Is there a gap in a qutrit chain with the moves 01 ↔ 02 and 12 ↔ 21?

Each site of an infinite chain has the states |0⟩, |1⟩, |2⟩, and H = Σhᵢ, where hᵢ acts on 2 consecutive sites as P₁ + P₂ + 2P₃, with orthogonal projectors on
P₁: |01⟩ − 3|02⟩
P₂: |12⟩ − |21⟩
P₃: the span of |10⟩, |11⟩
Bound Δ, the infimum of the positive spectrum over all finite defects and domain walls between zero-energy states.

All bounds are rounded outwards (lower ones down, upper ones up).

The moves conserve the count N(1) + N(2). Up to period 3, the repeating patterns on which no term acts are 0 and 2.

On 3 sites, h₁+h₂ splits the strings on which it acts into connected classes:
001 002 (and 1 more with this spectrum): [[1,−3], [−3,9]]/10, eigenvalues 0, 1
010 020: [[21,−3], [−3,9]]/10, characteristic polynomial 5x² − 15x + 9, eigenvalues (15 − 3√5)/10, (15 + 3√5)/10
011 012 021 022: [[21,0,−3,0], [0,6,−5,−3], [−3,−5,14,0], [0,−3,0,9]]/10, characteristic polynomial 100x⁴ − 500x³ + 830x² − 510x + 81, eigenvalues 0.239, 0.981, 1.55, 2.23
100: 2
101 102: [[21,−3], [−3,29]]/10, eigenvalues 2, 3
110 (and 1 more with this spectrum): 4
112 121 211: [[5,−1,0], [−1,2,−1], [0,−1,5]]/2, characteristic polynomial (2x − 5)(2x² − 7x + 4), eigenvalues (7 − √17)/4, 5/2, (7 + √17)/4
120 210: [[1,−1], [−1,5]]/2, characteristic polynomial x² − 3x + 1, eigenvalues (3 − √5)/2, (3 + √5)/2
122 212 221: [[1,−1,0], [−1,2,−1], [0,−1,1]]/2, eigenvalues 0, 1/2, 3/2

Lower bounds. Let εₘ be the least nonzero level of m consecutive terms with open ends. Terms more than 1 apart commute, so their products are ≥ 0, and ‖h‖ ≤ 2. Squaring the block and adding its translates, as Knabe did, then gives Δ ≥ (mεₘ − 2)/(m − 1), which no length below makes positive. A semidefinite program also looks for a γ for which H² − γH splits into positive m-term pieces and positive distant products, so Δ ≥ γ.
m | largest matrix | εₘ ≥ | in the class of | unknowns in the program | γ | seconds
2 | 4 | 0.2391 | 011 | 4 | fails (≈ −0.043) | 0.02
3 | 8 | 0.1593 | 1220 | 33 | none | 0.06
4 | 16 | 0.0865 | 12220 | 173 | none | 0.2
5 | 32 | 0.0542 | 122220 | – | not run | 0.1
6 | 64 | 0.0370 | 1222220 | – | not run | 0.2
7 | 128 | 0.0269 | 12222220 | – | not run | 0.5
8 | 256 | 0.0204 | 122222220 | – | not run | 1

Upper bounds. H maps a finite defect in such patterns only to other shapes and positions of it, and any positive level among these is at least Δ (z is the Bloch phase per step, tried at ±1). A search of hundreds of defects for low levels gave these examples:
- …000 1 000… and …000 2 000… form a closed class, which stays in place. On it 10H = [[21,−3], [−3,9]]. Here the lowest level is (15 − 3√5)/10 ≤ 0.8292.
- …000 11 000…, …000 21 000…, …000 12 000… and …000 22 000… form a closed class, which stays in place. On it 10H = [[41,−3,0,0], [−3,34,−5,0], [0,−5,6,−3], [0,0,−3,9]]. Here the lowest level is at most 0.3529, a root of 100x⁴ − 900x³ + 2530x² − 2290x + 531.
- …222 1 222… only hops, in steps of 1. On it 2H = 2 − z − z⁻¹. Its rank is 0 at z = 1 but 1 at z = −1. So a band rises continuously from zero, as about 0.50 times the squared change in wave number.

Hence Δ = 0, and no block of any length could give a positive bound.